A particle in a polyomino of 14 squares

· A · · ·
B C D E F
G H I J ·
K L M N ·

A to N are unit squares. Bound the lowest eigenvalue λ of the continuum −∇² in the lettered region, with ψ = 0 on its walls. Then bound the probabilities of some well-occupied squares.

Bounds, including those on probabilities, are rounded outwards (lower ones down, upper ones up). Gaps and the probabilities' ranges come from the printed bounds.

Enlarging the region lowers λ, so the enclosing 5×4 box gives λ ≥ π²(1/25 + 1/16) ≥ 1.011. Rounding it into a disc of the same area 14 also lowers it (Faber–Krahn), so λ ≥ 2.4048²π/14 ≥ 1.297. Along a wall-to-wall chord of length ℓ, the kinetic energy is at least π²/ℓ² per unit probability. Summed over the axis-parallel chords through a point, 1/ℓ² is 1/25 + 1/16 = 41/400 in C; 1/16 + 1/16 = 1/8 in H and L; 1/25 + 1/9 = 34/225 in B, D and E; 1/16 + 1/9 = 25/144 in G, I, J, K, M and N; 1/25 + 1 = 26/25 in F; 1/16 + 1 = 17/16 in A. So λ ≥ 41π²/400 ≥ 1.011.

The inscribed 4×3 rectangle BCDEGHIJKLMN gives λ ≤ 25π²/144 ≤ 1.714. A better trial state mixes the normalized ground states of three rectangles, each extended by zero: u₁ on BCDEGHIJKLMN (4×3, level 1.714), u₂ on BCDEF (5×1, level 10.27) and u₃ on ACHL (1×4, level 10.49). Where they overlap, (∫uᵢuⱼ, ∫∇uᵢ·∇uⱼ) is (0.332, 0.497) for u₁u₂; (0.516, 0.638) for u₁u₃; (0.264, 0.268) for u₂u₃. These are rounded to the safe side, and ψ = 100u₁ + u₂ + 3u₃ has ∫ψ² ≥ 10387.584 and ∫|∇ψ|² ≤ 17728.488, so λ ≤ 1.707.

Hersch's method gives each shared edge its own number p, and adds p∫ψ² over that edge to the energy on one side and −p∫ψ² on the other, which changes nothing in total. Each square then separates into intervals with these Robin coefficients at their ends (∞ at walls), and λ is at least the lowest square's level. The table gives each interval's two coefficients and its ground state, with rounded constants and coordinates measured within the square, and adds up the exact levels, each rounded down.

square | x ends: ground state | y ends: ground state | level ≥
A | (∞, ∞): sin(πx) | (−2.89, ∞): sinh(2.87(1−y)) | 9.869 − 8.246 = 1.623
B | (∞, −0.99): sin(0.173x) | (−0.4, ∞): sin(1.26(1−y)) | 0.029 + 1.598 = 1.627
C | (0.99, 0.26): cos(1.02x − 0.77) | (−0.47, 2.89): sin(0.760(1−y) + 0.26) | 1.040 + 0.577 = 1.617
D | (−0.26, 0.73): cos(0.492x + 0.49) | (−0.49, ∞): sin(1.18(1−y)) | 0.241 + 1.382 = 1.623
E | (−0.73, 2.89): sin(0.171(1−x) + 0.059) | (−0.4, ∞): sin(1.26(1−y)) | 0.029 + 1.598 = 1.627
F | (−2.89, ∞): sinh(2.87(1−x)) | (∞, ∞): sin(πy) | −8.246 + 9.869 = 1.623
G | (∞, −0.76): sin(0.828x) | (0.64, 0.4): cos(0.972y − 0.58) | 0.686 + 0.945 = 1.631
H | (0.76, 0.01): cos(0.783x − 0.77) | (0.64, 0.47): cos(1.00y − 0.57) | 0.613 + 1.009 = 1.622
I | (−0.01, 0.76): cos(0.767x + 0.013) | (0.64, 0.49): cos(1.01y − 0.56) | 0.589 + 1.027 = 1.616
J | (−0.76, ∞): sin(0.828(1−x)) | (0.63, 0.4): cos(0.968y − 0.58) | 0.686 + 0.937 = 1.623
K | (∞, −0.78): sin(0.795x) | (∞, −0.64): sin(1.00y) | 0.631 + 1.005 = 1.636
L | (0.78, 0): cos(0.783(1−x)) | (∞, −0.64): sin(1.00y) | 0.613 + 1.005 = 1.618
M | (0, 0.79): cos(0.787x) | (∞, −0.64): sin(1.00y) | 0.619 + 1.005 = 1.624
N | (−0.79, ∞): sin(0.777(1−x)) | (∞, −0.63): sin(1.02y) | 0.604 + 1.031 = 1.635

Hence λ ≥ 1.616, set by I. Subdividing tightens this. Each row below uses the optimal p on its grid for the lower bound, and Rayleigh–Ritz with piecewise biquadratic functions for the upper one. Graded parts grow as 1:3:5:… from both ends.

parts per side | numbers p | functions | lower | upper | gap/upper | time
1 | 19 | 39 | 1.622 | 1.662 | 2.4% | 20 ms
2 equal | 94 | 189 | 1.630 | 1.656 | 1.6% | 40 ms
4 equal | 412 | 825 | 1.641 | 1.654 | 0.79% | 60 ms
8 equal | 1720 | 3441 | 1.6470 | 1.6525 | 0.33% | 0.2 s
8 graded | 1720 | 3441 | 1.6495 | 1.6520 | 0.15% | 0.2 s
16 graded | 7024 | 14049 | 1.65116 | 1.65189 | 0.044% | 1.1 s

The certificate's 1.616 closes 90% of the gap between Faber–Krahn's 1.297 and the upper bound 1.65189.

Add a potential ±v where the ground state has probability P. As a trial state it gives λ(±v) ≤ λ ± vP, so with λ ≤ 1.65189, Hersch's lower bounds on λ(+v) and λ(−v) confine P.

place | v | λ(+v) ≥ | λ(−v) ≥ | proved range of P | best trial state
H | 0.2 | 1.69868 | 1.60062 | 23.3% to 25.7% | 24.5%
I | 0.2 | 1.69741 | 1.60186 | 22.7% to 25.1% | 23.9%
C | 0.2 | 1.67020 | 1.63004 | 9.1% to 11.0% | 10.0%
D | 0.5 | 1.69026 | 1.60615 | 7.6% to 9.2% | 8.4%